Pair binding on a tetrahedron in the repulsive Hubbard model, over a range of U

The four sites have one orbital each, and the six bonds are 1–2–3–4, 1–3, 1–4 and 2–4. The Hamiltonian is H = −t Σ hᵢⱼ + U Σ nᵢ↑nᵢ↓, where hᵢⱼ = Σσ (c†ᵢσ cⱼσ + h.c.) hops along a bond. Here t = 1, so energies are in units of t.

E(N) is the lowest energy of this finite model with N electrons, and Δ = E(4) + E(2) − 2E(3) is negative when a pair binds. What is its sign throughout 4 ≤ U ≤ 12?

Lower bounds are rounded down, and intervals where Δ's sign is proved are rounded inwards. Percentages come from the printed intervals.

The one-electron levels are −3 and 1 (three times), so three free electrons leave an open shell, with one in the three orbitals at 1. Values on a grid prove nothing in between, but each E is a minimum of functions linear in U, and so is concave. It therefore lies above the chord through any two lower bounds, between their points, and below the straight line ⟨H(U)⟩ of any one trial state, whose slope is that state's number of doubly occupied sites. The lower bounds below come from verified Cholesky factorizations (the numbers of multiplets are 16 for N = 2, 24 for N = 3 and 36 for N = 4; 0.05 s in all), and the lines from the lowest state at each point, rounded upwards.

U | E(2) ≥ | line above E(2) | E(3) ≥ | line above E(3) | E(4) ≥ | line above E(4)
4 | −5.2916 | −5.7796 + 0.1221U | −3.6469 | −4.4916 + 0.2113U | −2.1028 | −3.252 + 0.2874U
6 | −5.0828 | −5.6167 + 0.0891U | −3.3018 | −4.1415 + 0.14U | −1.6347 | −2.7698 + 0.1893U
8 | −4.9283 | −5.4641 + 0.067U | −3.0681 | −3.8461 + 0.0973U | −1.3203 | −2.3601 + 0.13U
12 | −4.7178 | −5.2118 + 0.0412U | −2.7793 | −3.4195 + 0.0534U | −0.9391 | −1.7707 + 0.0694U

The lines above the mean of E(2) and E(4) from U = 8 and 12 meet at U ≈ 9.742, at a height of −2.9525. The rival chord, under E(3), is at −2.9423 there and clears both ends too, so Δ < 0 on that whole interval. Between U = 6 and 4, the chord under E(3) minus the line −4.19325 + 0.1392U above the mean of E(2) and E(4) goes from 0.05625 to −0.01045, which gives Δ < 0 from 6 down to 4.314. The points were chosen one at a time, each near the middle of a long stretch that was still open. Using every interval's chords and the lines from its two ends, they decide this much:

point added | proved | share of the range left open
4 and 12 | Δ < 0 on (4, 4.51) and (11.1, 12) | 82%
8 | Δ < 0 on (4, 4.83) and (6.79, 12) | 25%
6 | Δ < 0 on (4, 12) | 0%

Repulsion alone thus binds a pair here: at U = 6, two copies of the cluster gain at least 0.1125 (in units of t) by holding 2 and 4 electrons instead of 3 each.